Eight strictly correlated electrons in a dome-shaped dot

In the continuous plane, eight electrons have a density ρ ∝ (1 − r²/4)^(3/2) for r < 2. Pairs at distance d repel with w = 1/√(d² + 1). V is the least mean repulsion of any plan, a joint distribution of the 8 positions with density ρ.

Bounds on V are rounded outwards (lower ones down, upper ones up), and percentages come from the printed numbers.

A first bound uses only ∫r²ρ = 8·(8/7) = 64/7. As Σ_{i<j} d² = 8Σ|r_i|² − |Σr_i|², the mean d² of the 28 pairs is at most (2/7)·(64/7) ≈ 2.61, and since w is falling and convex in d², V is at least 28 times w at that d²: V ≥ 14.7.

Upper bounds. The mean number N(r) within r is 1, 2, … at r = 0.456, 0.659, 0.828, 0.984, 1.14, 1.30, 1.50. Cut ρ into 1600 thin annuli of equal weight, deal them into 200 equally likely configurations, optimize each one's angles and rotate it at random. Placing electrons at N(r) = t, 1 + t, 2 + t, … for 0 < t < 1 gives V ≤ 16.19888, the zigzag t, 2 − t, 2 + t, 4 − t, 4 + t, … gives 16.18009, and annealing the deal gives 16.17890 (4 s).

Lower bounds. Suppose w ≥ g = u(r) + u(r′) + Σ_{l≤L} K_l(r, r′) cos lθ at all radii and mutual angles θ, where each kernel K_l is positive semidefinite. Summed over all pairs and self-pairs, its term is a sum of squared multipole moments, which average at least those of ρ (zero for l > 0). So V ≥ 7∫ρu + ½∬ρρK₀ − ½Σ∫ρK_l(r, r). A semidefinite program finds g in 18 radial splines, and interval arithmetic checks it everywhere, lowering it slightly where needed. Gaps to the best plan are relative to its repulsion:
L | unknowns | V ≥ | gap | time | g at r = r′ = 0.98
0 | 171 | 13.23457 | 18% | 3 s | 0.454
1 | 342 | 15.59353 | 3.6% | 4 s | 0.583 + 0.165 cos θ
2 | 513 | 16.06826 | 0.68% | 5 s | 0.624 + 0.213 cos θ + 0.043 cos 2θ
3 | 684 | 16.16234 | 0.10% | 7 s | 0.639 + 0.233 cos θ + 0.058 cos 2θ + 0.012 cos 3θ
4 | 855 | 16.17575 | 0.019% | 7 s | 0.644 + 0.240 cos θ + 0.064 cos 2θ + 0.017 cos 3θ + 0.003 cos 4θ
6 | 1197 | 16.17615 | 0.017% | 9 s | 0.645 + 0.241 cos θ + 0.065 cos 2θ + 0.018 cos 3θ + 0.004 cos 4θ
Terms of g under 0.0005 in size are left out.

So 16.17615 ≤ V ≤ 16.17890. What follows is uncertified.

The bound's derivative approximates the Kantorovich potential v = δV/δρ; a trap −v would balance the repulsion. The last three columns are averages over the best plan, for an electron at r and for the count within r:
r | N(r) | ρ | v − v(1.8) | outward force | distance to nearest neighbour | count's variance
0.2 | 0.20 | 1.6 | 1.80 | 0.34 | 0.82 | 0.16
0.35 | 0.60 | 1.5 | 1.74 | 0.57 | 0.83 | 0.24
0.54 | 1.38 | 1.4 | 1.60 | 0.84 | 0.85 | 0.38
0.68 | 2.12 | 1.3 | 1.47 | 1.0 | 0.82 | 0.49
0.81 | 2.89 | 1.2 | 1.33 | 1.2 | 0.86 | 0.49
0.93 | 3.65 | 1.1 | 1.17 | 1.3 | 0.85 | 0.38
1 | 4.10 | 1.0 | 1.08 | 1.4 | 0.88 | 0.44
1.2 | 5.38 | 0.81 | 0.799 | 1.4 | 0.94 | 0.78
1.3 | 5.97 | 0.70 | 0.658 | 1.4 | 1.0 | 0.85
1.4 | 6.51 | 0.58 | 0.519 | 1.4 | 1.1 | 0.26
1.6 | 7.38 | 0.34 | 0.251 | 1.3 | 1.2 | 0.25
1.8 | 7.87 | 0.13 | 0 | 1.2 | 1.4 | 0.11

How closely the rounded series for g follow w at r = r′ = 0.98 (rounded and not yet lowered, they can slightly exceed it):
θ | w | L = 1 | L = 2 | L = 4 | L = 6
15° | 0.969 | 0.742 | 0.867 | 0.945 | 0.949
30° | 0.892 | 0.726 | 0.830 | 0.882 | 0.884
45° | 0.800 | 0.700 | 0.775 | 0.799 | 0.799
60° | 0.714 | 0.666 | 0.709 | 0.714 | 0.713
75° | 0.642 | 0.626 | 0.642 | 0.640 | 0.640
90° | 0.585 | 0.583 | 0.581 | 0.583 | 0.584
105° | 0.541 | 0.540 | 0.532 | 0.540 | 0.541
120° | 0.508 | 0.501 | 0.496 | 0.508 | 0.508
150° | 0.467 | 0.440 | 0.461 | 0.467 | 0.467
180° | 0.454 | 0.418 | 0.454 | 0.454 | 0.455

Each program's dual is a relaxed pair distribution. In any plan 8 + 2⟨Σ_{i<j} cos lθ⟩ is a mean square, but these distributions need to keep it nonnegative only for l ≤ L:
l | L = 1 | L = 2 | L = 4 | L = 6 | plan
1 | 0.3 | 0.1 | 0.1 | 0.1 | 0.1
2 | −41 | 1.1 | 1.4 | 1.4 | 1.6
3 | 29 | −35 | 0.8 | 0.8 | 0.3
4 | 47 | 35 | 1.2 | 1.3 | 2.4
5 | −20 | 14 | 0.7 | 1.7 | 0.6
6 | −18 | 34 | 25 | 23 | 23

Some of the plan's configurations, as radii and angles from the outermost, with their repulsion before rounding:
1.8 at 0°, 1.2 at 92°, 1.2 at 267°, 1.0 at 208°, 1.0 at 151°, 0.70 at 318°, 0.69 at 41°, 0.14 at 181°: repulsion 16.2
1.7 at 0°, 1.3 at 163°, 1.2 at 275°, 1.1 at 98°, 0.88 at 220°, 0.75 at 46°, 0.61 at 322°, 0.25 at 154°: repulsion 16.2
1.6 at 0°, 1.4 at 172°, 1.2 at 281°, 1.1 at 104°, 0.83 at 227°, 0.80 at 51°, 0.52 at 326°, 0.32 at 152°: repulsion 16.2
1.6 at 0°, 1.5 at 177°, 1.1 at 289°, 1.1 at 110°, 0.88 at 234°, 0.86 at 56°, 0.46 at 341°, 0.38 at 163°: repulsion 16.2
1.6 at 0°, 1.6 at 179°, 1.1 at 290°, 1.1 at 110°, 0.87 at 236°, 0.87 at 56°, 0.43 at 342°, 0.41 at 163°: repulsion 16.2